Quantum energy of scalar vibrations on the fluorite net at T = 1/10

The infinite fluorite net has sites A, B and C in each cell (r₁,r₂,r₃). The bonds are A–B, A–B(−1,0,0), A–B(0,−1,0), A–B(0,0,−1), B–C, B–C(−1,0,0), B–C(0,−1,0), B–C(0,0,−1) and their translates, where a bare letter means cell 0. Each site has one displacement u, with mass 4 on A, C and 1 on B. Bonds have energy ½κ(u − u′)², with κ = 1 on every bond. With ħ and Boltzmann's constant 1, bound W, the excess of the quantum over the classical mean energy per mode.

Bounds are rounded outwards (lower ones down, upper ones up), and the gaps between them come from the printed numbers. The factor by which the site weights grow is rounded up to a multiple of 1/2.

W is the mean of g = T(y coth y − 1), y = 5√x, over the eigenvalues x = ω² of D, the matrix of force constants with each row divided by the mass of its site. As a sum of 2Tx/(x + ν²) over Matsubara frequencies ν, g(x) has derivatives of alternating sign. The absolute entries of D map the site weights (1, 6, 1) to (7, 56, 7), at most 19/2 times as much, so x ≤ 19/2.

Each of the two sites A and C has four springs to mass 1, so Dᵢᵢ = 1 and (D²)ᵢᵢ = 1² + 4×1/4 = 2.
Site B has eight springs to mass 4, so Dᵢᵢ = 8 and (D²)ᵢᵢ = 8² + 8×1/4 = 66.

For k = 0, 1, …, the moments mₖ = ⟨xᵏ⟩ begin 1, 10/3, 70/3, 568/3, 4696/3, 38935/3, 323149/3, 2684314/3. The means of (19/2 − x)xᵏ begin 37/6, 25/3, 97/3, 700/3, 5677/3, 93467/6.

A Gauss, Radau or Lobatto rule replaces the spectrum by a few weighted nodes with the same moments up to order K, fixing none, one or both ends of x's range as nodes. The others are the roots of a polynomial that is orthogonal under the weight which vanishes at those ends. The rule integrates a Hermite interpolant of g, whose remainder has one sign, so rules with a node at 0 give lower bounds and the others upper bounds.
K = 1: Lobatto gives (37/57) g(0) + (20/57) g(19/2), so W ≥ 0.505.
   Gauss gives g(10/3), so W ≤ 0.813.
K = 2: Radau gives (11/21) g(0) + (10/21) g(7), so W ≥ 0.582.
   Radau gives 0.7568 g(50/37) + (440/1809) g(19/2) ≈ 0.364 + 0.351, so W ≤ 0.715.
K = 3: Lobatto gives 0.4230 g(0) + 0.3822 g(97/25) + 0.1948 g(19/2) ≈ 0 + 0.3382 + 0.2807, so W ≥ 0.618.
   Gauss, from the roots of 55x² − 502x + 390, gives 0.6660 g(0.8574) + 0.3340 g(8.270) ≈ 0.242 + 0.447, so W ≤ 0.689.
K = 4: Radau, from the roots of 65x² − 600x + 508, gives (37/762) g(0) + 0.61976 g(0.94300) + 0.33168 g(8.2878) ≈ 0 + 0.23898 + 0.44426, so W ≥ 0.6832.
   Radau, from the roots of 2339x² − 21050x + 16182, gives 0.66375 g(0.84880) + 0.314565 g(8.15078) + 0.021684 g(19/2) ≈ 0.23944 + 0.41758 + 0.03125, so W ≤ 0.6883.
K = 5: Lobatto, from the roots of 899x² − 8225x + 6741, gives 0.03272 g(0) + 0.6340 g(0.9101) + 0.32503 g(8.2389) + 0.008258 g(19/2) ≈ 0 + 0.23906 + 0.43397 + 0.01190, so W ≥ 0.6849.
   Gauss, from the roots of 148x³ − 1851x² + 5582x − 3438, gives 0.65327 g(0.82839) + 0.01739 g(3.379) + 0.32934 g(8.2997) ≈ 0.23203 + 0.01424 + 0.44147, so W ≤ 0.6878.
K = 6: Radau, from the roots of 1146x³ − 19502x² + 90939x − 67021, gives 0.02927 g(0) + 0.6368 g(0.9023) + 0.06524 g(7.723) + 0.2687 g(8.392) ≈ 0 + 0.2388 + 0.0841 + 0.3623, so W ≥ 0.6852.
   Radau, from the roots of 6858x³ − 68861x² + 106472x − 42318, gives 0.37125 g(0.66290) + 0.296040 g(1.12834) + 0.32596 g(8.2497) + 0.006747 g(19/2) ≈ 0.11410 + 0.12764 + 0.43552 + 0.00972, so W ≤ 0.6870.

Gaps are relative to the last row's midpoint, W ≈ 0.686, and some odd K are skipped.
K | W ≥ | W ≤ | gap/W
6 | 0.6852 | 0.6870 | 0.26%
7 | 0.6854 | 0.6866 | 0.17%
8 | 0.68624 | 0.68651 | 0.039%
10 | 0.686338 | 0.686437 | 0.014%
12 | 0.686384 | 0.686403 | 0.0028%
14 | 0.6863909 | 0.6863977 | 0.00099%
16 | 0.6863937 | 0.6863950 | 0.00019%
These rules and 16 exact moments took 0.2 s. The Wigner–Kirkwood series begins 25/9 − 875/27 + 355000/567 − 7337500/567 ≈ −12344, with growing terms. Over a range of T, K = 8 gives:
T | W ≥ | W ≤
2/5 | 0.456780 | 0.456781
1/5 | 0.593564 | 0.593578
1/10 | 0.68624 | 0.68651
1/20 | 0.73562 | 0.73634
1/40 | 0.76036 | 0.76134

The derivatives of √x and ln x alternate too, so the K = 16 rules put the zero-point energy per mode at 0.78601 ≤ ⟨ω⟩/2 ≤ 0.78613. For the classical free energy T⟨ln(ω/T)⟩ they give only the upper bound 0.2590, since the lower rule has a node at ω = 0.